How small can Ho¹⁰⁺ be?

The holmium ion Ho¹⁰⁺ has 57 electrons and a fixed nucleus, with H = Σᵢ(−½∇ᵢ² − 67/rᵢ) + W (continuum, nonrelativistic, atomic units), where W sums 1/rᵢⱼ over 1596 pairs. What do bounds on energies prove about ⟨Σrᵢ⟩, ⟨Σrᵢ²⟩ and ⟨Σ1/rᵢ²⟩ in an exact ground state, of energy E?

Bounds are rounded outwards (lower ones down, upper ones up), as are the two percentages that pin ⟨Σ1/rᵢ²⟩. The gap and percentages come from the printed numbers.

The Hartree–Fock determinant [Kr] 4d¹⁰ 4f⁹ 5s² ⁶H° gives E ≤ −12037. So for an observable A and any number t, a lower bound L on H + tA gives, in the ground state, t⟨A⟩ ≥ L − E ≥ L + 12037. Smearing the 57 electrons to Gaussians of width s lowers their repulsion, and their difference from a screening charge (charges q shaped like exp(−r²/a²)) has a positive Coulomb energy. Dropping that square gives Onsager's inequality W ≥ Σᵢu(rᵢ) − D, with u(r) = maxₛ[Σq erf(r/√(a² + s²))/r − 1/(√(2π)s)] and D = ΣΣqq′/√(π(a² + a′²)). That leaves independent electrons, whose lowest levels we add up. At t = 0, (q, a) = (1.9, 0.023), (6.6, 0.068), (17.5, 0.18), (30.5, 0.53) gives D ≤ 4402.70 (the unrounded sum of self-energies near 62.6, 256, 679, 700 and cross terms near 197, 207, 123, 677, 425, 1076). At a few radii, with one term for each Gaussian and the smeared electron's self-energy last, adding the terms as rounded:

r | best s | u(r) | screened charge 67 − ru
0.01 | 0.015 | 75 + 106 + 109 + 65 − 27 = 328 | 63.7
0.03 | 0.020 | 53 + 99 + 108 + 65 − 20 = 305 | 57.9
0.1 | 0.041 | 19.0 + 61.1 + 97.4 + 64.0 − 9.7 = 231.8 | 43.8
0.3 | 0.097 | 6.3 + 22.0 + 56.1 + 57.8 − 4.1 = 138.1 | 25.6
1 | 0.33 | 1.90 + 6.60 + 17.50 + 29.78 − 1.21 = 54.57 | 12.4
3 | 1.3 | 0.63 + 2.20 + 5.83 + 10.14 − 0.31 = 18.49 | 11.5

Lower bounds on the filled levels of −½∇² − 67/r + u are 1s² −1930.59, 2s² −319.14, 2p⁶ −305.99, 3s² −77.03, 3p⁶ −70.86, 3d¹⁰ −59.05, 4s² −20.70, 4p⁶ −18.16, 4d¹⁰ −13.51, 5s² −7.77, 4f⁹ −7.52, so E ≥ −7873.80 − 4402.70 ≥ −12277. That gap, 240 or 2.0% of the upper bound's size, gets divided by t, so t can't be small, while a large t distorts the atom.

The virial theorem puts the kinetic energy at T ≤ 12277. Hardy's inequality gives ⟨Σ1/rᵢ²⟩ ≤ 8T ≤ 98216. Filling oscillator shells, 2 × 1.5 + 6 × 2.5 + 12 × 3.5 + 20 × 4.5 + 17 × 5.5 = 243.5, gives ⟨Σrᵢ²⟩ ≥ 243.5²/2T ≥ 2.4. Filling hydrogenic ones gives ⟨Σ1/rᵢ⟩ ≤ 2√((2/2 + 8/8 + 18/18 + 29/32)T) ≤ 438, so ⟨Σrᵢ⟩ ≥ 57²/438 ≥ 7.4. Adding tA to the one-electron potential, and refitting the screening, gives, around the best t:

A | t | L | ⟨A⟩
Σ1/rᵢ² | −0.02 | −12790 | ≤ 37650
Σ1/rᵢ² | −0.05 | −13794 | ≤ 35140
Σ1/rᵢ² | −0.1 | −17102 | ≤ 50650
Σ1/rᵢ² | 0.03 | −11653 | ≥ 12800
Σ1/rᵢ² | 0.07 | −10998 | ≥ 14842
Σ1/rᵢ² | 0.15 | −10038 | ≥ 13326
Σrᵢ | 70 | −10965 | ≥ 15.3
Σrᵢ | 150 | −9680 | ≥ 15.7
Σrᵢ | 300 | −7535 | ≥ 15.0
Σrᵢ² | 70 | −11664 | ≥ 5.3
Σrᵢ² | 150 | −11150 | ≥ 5.9
Σrᵢ² | 300 | −10364 | ≥ 5.5

With the term 150r², (q, a) = (1.6, 0.021), (4.5, 0.057), (12.1, 0.13), (38.9, 0.33) gives D ≤ 5501.14 and, per electron, the lower bounds 1s² −1897.28, 2s² −287.02, 2p⁶ −273.72, 3s² −44.29, 3p⁶ −38.28, 3d¹⁰ −26.86, 4s² 26.75, 4p⁶ 29.09, 4d¹⁰ 32.88, 4f¹¹ 35.66, so H + tA ≥ −5648.68 − 5501.14 ≥ −11150. Hence ⟨Σrᵢ²⟩ ≥ (−11150 + 12037)/150 ≥ 5.9. Compared with t = 0, this filling has 2 more in 4f, with 2 fewer in 5s.

With the term 150r, (q, a) = (1.5, 0.021), (5.4, 0.058), (12.7, 0.14), (37.2, 0.32) gives D ≤ 5658.38 and, per electron, the lower bounds 1s² −1886.86, 2s² −268.66, 2p⁶ −256.70, 3s² −15.52, 3p⁶ −10.24, 3d¹⁰ −0.57, 4s² 60.95, 4p⁶ 63.07, 4d¹⁰ 66.48, 4f¹¹ 69.40, so H + tA ≥ −4020.90 − 5658.38 ≥ −9680. Hence ⟨Σrᵢ⟩ ≥ (−9680 + 12037)/150 ≥ 15.7.

The term −0.05/r² lowers the effective l of s states to √(¼ − 0.1) − ½ = −0.11. Then (q, a) = (1.8, 0.019), (6.2, 0.062), (17.4, 0.17), (31, 0.52) gives D ≤ 4484.33 and, per electron, the lower bounds 1s² −2519.64, 2s² −376.35, 2p⁶ −319.01, 3s² −89.04, 3p⁶ −73.48, 3d¹⁰ −60.02, 4s² −23.67, 4p⁶ −18.81, 4d¹⁰ −13.76, 5s² −8.49, 4f⁹ −7.65, so H + tA ≥ −9308.83 − 4484.33 ≥ −13794. Hence ⟨Σ1/rᵢ²⟩ ≤ (−13794 + 12037)/(−0.05) ≤ 35140.

For comparison, per electron in the determinant's (not canonical) orbitals:

subshell | ⟨1/r²⟩ | ⟨r⟩ | ⟨r²⟩
1s | 8858 | 0.0226 | 0.000684
2s | 974 | 0.0960 | 0.0108
2p | 325 | 0.0814 | 0.00802
3s | 213 | 0.246 | 0.0690
3p | 70.9 | 0.236 | 0.0644
3d | 40.7 | 0.209 | 0.0509
4s | 51.1 | 0.552 | 0.343
4p | 16.6 | 0.564 | 0.361
4d | 8.69 | 0.590 | 0.401
4f | 4.27 | 0.665 | 0.532
5s | 10.9 | 1.22 | 1.65
sum over all 57 | 23221 | 23.5 | 16.1

So ⟨Σ1/rᵢ²⟩, of which 1s supplies 76%, is pinned between 63% and 152% of the determinant's value. The bound on ⟨Σrᵢ⟩ reaches 67% (from T alone, 31%), and that on ⟨Σrᵢ²⟩, of which 4f supplies 30%, reaches 37% (from T alone, 15%). Neither gets an upper bound, since for t < 0 the energy is unbounded below.